Five strictly correlated electrons in a row of two model atoms

On a continuous line, the density ρ is a sum of normalized peaks, with weights 1.9 for exp(−3|x|) and 3.1 for exp(−2|x − 3|). Pairs at distance d repel with w = 1/d − 1/√(d² + 16). V is the least mean repulsion of any plan, a joint distribution of the five positions with density ρ.

Bounds on the repulsion are rounded outwards (lower ones down, upper ones up), but the terms of a sum to the nearest. Gaps come from the printed numbers.

Let N(x) be the mean number to the left of x. For falling, convex w, Seidl's plan is optimal (Colombo, De Pascale and Di Marino): draw t uniformly from (0, 1), and put the electrons where N(x) = t, t + 1, t + 2, t + 3 and t + 4. It keeps the count in every interval as steady as whole numbers allow. Here the electrons' territories meet at x = 0.02, 1.66, 2.83 and 3.22.

To bound its energy, cut t into K equal slices. Since w is convex, a pair's mean repulsion in a slice is at least w at its mean distance (Jensen), and at most the chord of w there, drawn across all distances that the positions' ranges allow (w at the least, if they are unbounded). For K = 5, with the chords from unrounded positions:
t | ranges of the positions | mean positions | repulsion ≥ | ≤
0 to 0.2 | −∞ to −0.52, 0.02 to 0.10, 1.66 to 2.18, 2.83 to 2.91, 3.22 to 3.33 | −0.86, 0.06, 1.96, 2.87, 3.27 | 0.843 + 0.150 + 0.085 + 0.068 + 0.300 + 0.151 + 0.117 + 0.855 + 0.526 + 2.251 ≥ 5.34 | 6.57
0.2 to 0.4 | −0.52 to −0.29, 0.10 to 0.21, 2.18 to 2.43, 2.91 to 2.98, 3.33 to 3.47 | −0.393, 0.152, 2.319, 2.949, 3.399 | 1.587 + 0.162 + 0.107 + 0.082 + 0.242 + 0.153 + 0.114 + 1.340 + 0.685 + 1.974 ≥ 6.44 | 6.92
0.4 to 0.6 | −0.29 to −0.15, 0.21 to 0.38, 2.43 to 2.60, 2.98 to 3.05, 3.47 to 3.68 | −0.2179, 0.2860, 2.5235, 3.0168, 3.5691 | 1.7365 + 0.1586 + 0.1148 + 0.0825 + 0.2287 + 0.1597 + 0.1113 + 1.7790 + 0.7145 + 1.5630 ≥ 6.64 | 7.11
0.6 to 0.8 | −0.15 to −0.06, 0.38 to 0.70, 2.60 to 2.73, 3.05 to 3.13, 3.68 to 4.02 | −0.104, 0.514, 2.668, 3.088, 3.831 | 1.371 + 0.155 + 0.118 + 0.076 + 0.244 + 0.178 + 0.109 + 2.132 + 0.620 + 1.100 ≥ 6.10 | 6.60
0.8 to 1 | −0.06 to 0.02, 0.70 to 1.66, 2.73 to 2.83, 3.13 to 3.22, 4.02 to ∞ | −0.020, 1.136, 2.780, 3.172, 4.524 | 0.625 + 0.152 + 0.118 + 0.055 + 0.377 + 0.268 + 0.104 + 2.302 + 0.344 + 0.503 ≥ 4.84 | 6.19

Averaging over the slices, with the last upper bound standing for V in gap/V:
K | V ≥ | V ≤ | gap/V | time
1 | 5.22 | no bound | – | 0.01 s
2 | 5.60 | 10.99 | 90% | 0.01 s
5 | 5.872 | 6.678 | 14% | 0.02 s
20 | 5.948 | 6.013 | 1.1% | 0.09 s
100 | 5.9556 | 5.9601 | 0.076% | 0.5 s
500 | 5.95610 | 5.95651 | 0.0069% | 2 s

The dual certificate is the Kantorovich potential u, whose slope at x is the leftward force from the other electrons when one is at x. With u(−∞) = 0, uncertified and from unrounded positions:
x | ρ | N(x) | the others | u′ | u
−1.5 | 0.032 | 0.011 | 0.0, 1.7, 2.8, 3.2 | 0.54 | 0.66
−1 | 0.14 | 0.048 | 0.0, 1.8, 2.8, 3.2 | 1.10 | 1.04
−0.5 | 0.64 | 0.213 | 0.1, 2.2, 2.9, 3.3 | 2.93 | 1.96
0 | 2.9 | 0.954 | 1.4, 2.8, 3.2, 4.8 | 0.67 | 3.64
0.5 | 0.66 | 1.698 | −0.1, 2.7, 3.1, 3.8 | −2.35 | 2.28
1 | 0.20 | 1.881 | 0.0, 2.8, 3.2, 4.3 | −0.38 | 1.69
1.5 | 0.19 | 1.967 | 0.0, 2.8, 3.2, 4.9 | 0.52 | 1.74
2 | 0.43 | 2.107 | −0.7, 0.1, 2.9, 3.3 | 1.54 | 2.21
2.5 | 1.1 | 2.470 | −0.2, 0.3, 3.0, 3.5 | 4.52 | 3.59
3 | 3.1 | 3.450 | −0.3, 0.2, 2.5, 3.5 | −0.18 | 6.08
3.5 | 1.1 | 4.430 | −0.3, 0.2, 2.5, 3.0 | −4.92 | 3.39
4 | 0.42 | 4.790 | −0.1, 0.7, 2.7, 3.1 | −1.99 | 1.79
4.5 | 0.15 | 4.923 | 0.0, 1.2, 2.8, 3.2 | −0.98 | 1.09
5 | 0.057 | 4.972 | 0.0, 1.5, 2.8, 3.2 | −0.56 | 0.72
5.5 | 0.021 | 4.990 | 0.0, 1.6, 2.8, 3.2 | −0.34 | 0.50

Moving the peaks, with their shapes fixed (K = 200):
centres | V ≥ | V ≤
0, 1.5 | 8.4482 | 8.4502
0, 2.25 | 6.7064 | 6.7082
0, 4.5 | 5.3952 | 5.3968
0, 6 | 5.2093 | 5.2109